Entropy of a lattice gas with plaquette interactions

Each site of the infinite square lattice is empty (0) or occupied (1). Every 2×2 block has Boltzmann weight 1 with no particle, just an adjacent pair or three particles; and is otherwise forbidden. Bound κ = lim Z^(1/N), where Z sums these weights on a rectangle of N sites with free boundaries. The entropy per site is ln κ.

Bounds are rounded outwards (lower ones down, upper ones up), and the gaps between them come from the printed numbers.

Let λₙ and μₙ be the growth factors of Z per row on an open strip and on a cylinder, with rows of n sites. Building Z column by column instead uses a matrix S that is symmetric, because the weights are mirror symmetric. Rayleigh's principle for S, with half of a strip as trial vector, gives κ^(n−m) ≥ λₙ/λₘ for odd m < n, and tr Sⁿ gives κⁿ ≤ μₙ for even n (Calkin–Wilf).

Each growth factor is the top eigenvalue of a transfer matrix T. Rows equivalent under spatial symmetry form one class. Entry (i, j) sums the weights of all rows of class j that can follow one of class i. Rows that are forbidden, or that nothing can follow, are left out.

Strip of 1, on 0, 1: T = [1 1; 1 1], so λ₁ = 2.
Strip of 2, on 00, 01, 11: T = [1 0 1; 0 1 1; 1 2 0] has the characteristic factor x² − x − 3, so λ₂ = (1 + √13)/2 ≈ 2.3028. Closing it changes nothing, so μ₂ = λ₂.
Strip of 3, on 000, 001, 010, 011, 101, 111: T = [1 0 0 0 0 1; 0 1 0 0 0 1; 0 0 1 2 0 1; 0 0 1 1 0 0; 0 0 0 0 1 1; 1 2 1 0 1 0], so λ₃ = 3.
Cylinder of 3, on 000, 001, 111: T = [1 0 1; 0 1 1; 1 3 0] has the characteristic factor x² − x − 4, so μ₃ = (1 + √17)/2 ≈ 2.5616.
Strip of 4, on 0000, 0001, 0010, 0011, 0101, 0111, 1001, 1011, 1111: T = [1 0 0 0 0 0 0 0 1; 0 1 0 0 0 0 0 0 1; 0 0 1 1 0 1 0 0 1; 0 0 1 0 0 1 0 0 0; 0 0 0 0 1 1 0 1 1; 0 0 1 1 1 0 0 1 0; 0 0 0 0 0 0 1 0 1; 0 0 0 0 1 1 0 0 0; 1 2 2 0 2 0 1 0 0] maps (19, 19, 33, 15, 33, 25, 19, 15, 54) to (73, 73, 127, 58, 127, 96, 73, 58, 208), so 96/25 ≤ λ₄ ≤ 58/15. Numerically, λ₄ ≈ 3.8491.
Cylinder of 4, on 0000, 0001, 0101, 0111, 1111: T = [1 0 0 0 1; 0 1 0 0 1; 0 0 1 2 1; 0 0 1 1 0; 1 4 2 0 0] has the characteristic factor x⁴ − 3x³ − 6x² + 15x + 3, so μ₄ ≈ 3.3866.
Cylinder of 6, on 000000, 000001, 000101, 000111, 001001, 001111, 010101, 010111, 011111, 111111: T = [1 0 0 0 0 0 0 0 0 1; 0 1 0 0 0 0 0 0 0 1; 0 0 1 1 0 0 0 0 1 1; 0 0 1 0 0 0 0 0 1 0; 0 0 0 0 1 2 0 0 0 1; 0 0 0 0 1 1 0 0 0 0; 0 0 0 0 0 0 1 3 3 1; 0 0 0 0 0 0 1 2 1 0; 0 0 1 1 0 0 1 1 0 0; 1 6 6 0 3 0 2 0 0 0] maps (58, 58, 77, 25, 65, 15, 137, 58, 56, 251) to (309, 309, 409, 133, 346, 80, 730, 309, 297, 1337), so 297/56 ≤ μ₆ ≤ 80/15. Numerically, μ₆ ≈ 5.3224.

Each eigenvalue lies between a Rayleigh quotient and the largest ratio (Tv)ᵢ/vᵢ of a positive vector (Collatz–Wielandt), and what follows uses those enclosures unrounded, or the exact values. The table skips some odd n, takes the best m, and gives the least gap so far in ln κ over the entropy, Δ ≈ 0.261 per site.
n | m | κ ≥ | κ ≤ | gap/Δ | time
2 | 1 | 1.1513 | 1.5175 | 106% | <0.01 s
3 | 1 | 1.2247 | – | 82% | <0.01 s
4 | 3 | 1.2830 | 1.3566 | 21% | <0.01 s
5 | 3 | 1.2945 | – | 18% | <0.01 s
6 | 3 | 1.2919 | 1.3214 | 7.9% | <0.01 s
8 | 3 | 1.2940 | 1.3094 | 4.4% | <0.01 s
10 | 5 | 1.2951 | 1.3042 | 2.7% | <0.01 s
12 | 5 | 1.2958 | 1.3017 | 1.7% | 0.03 s
14 | 7 | 1.2962 | 1.3002 | 1.2% | 0.2 s
15 | 13 | 1.2970 | – | 0.94% | 0.2 s
16 | 7 | 1.2964 | 1.2994 | 0.71% | 1 s

Parity matters here: λ₃/λ₂ = 1.3028 exceeds κ. The trial vector may also weight the states 0, 1 along each side of the strip: (1, 4) lifts √(λ₃/λ₁) from 1.2247 to 1.2823, and (8, 7) lifts √(λ₅/λ₃) from 1.29458 to 1.29498.

Altogether 1.2970 ≤ κ ≤ 1.2994, so 0.2600 ≤ ln κ ≤ 0.2620. With activities exp(∓0.1) for state 1, μ₁₆ gives κ ≤ 1.2214 and κ ≤ 1.3836. By convexity, with κ ≥ 1.2970, its share ρ of the sites obeys 0.600 ≤ ρ ≤ 0.647.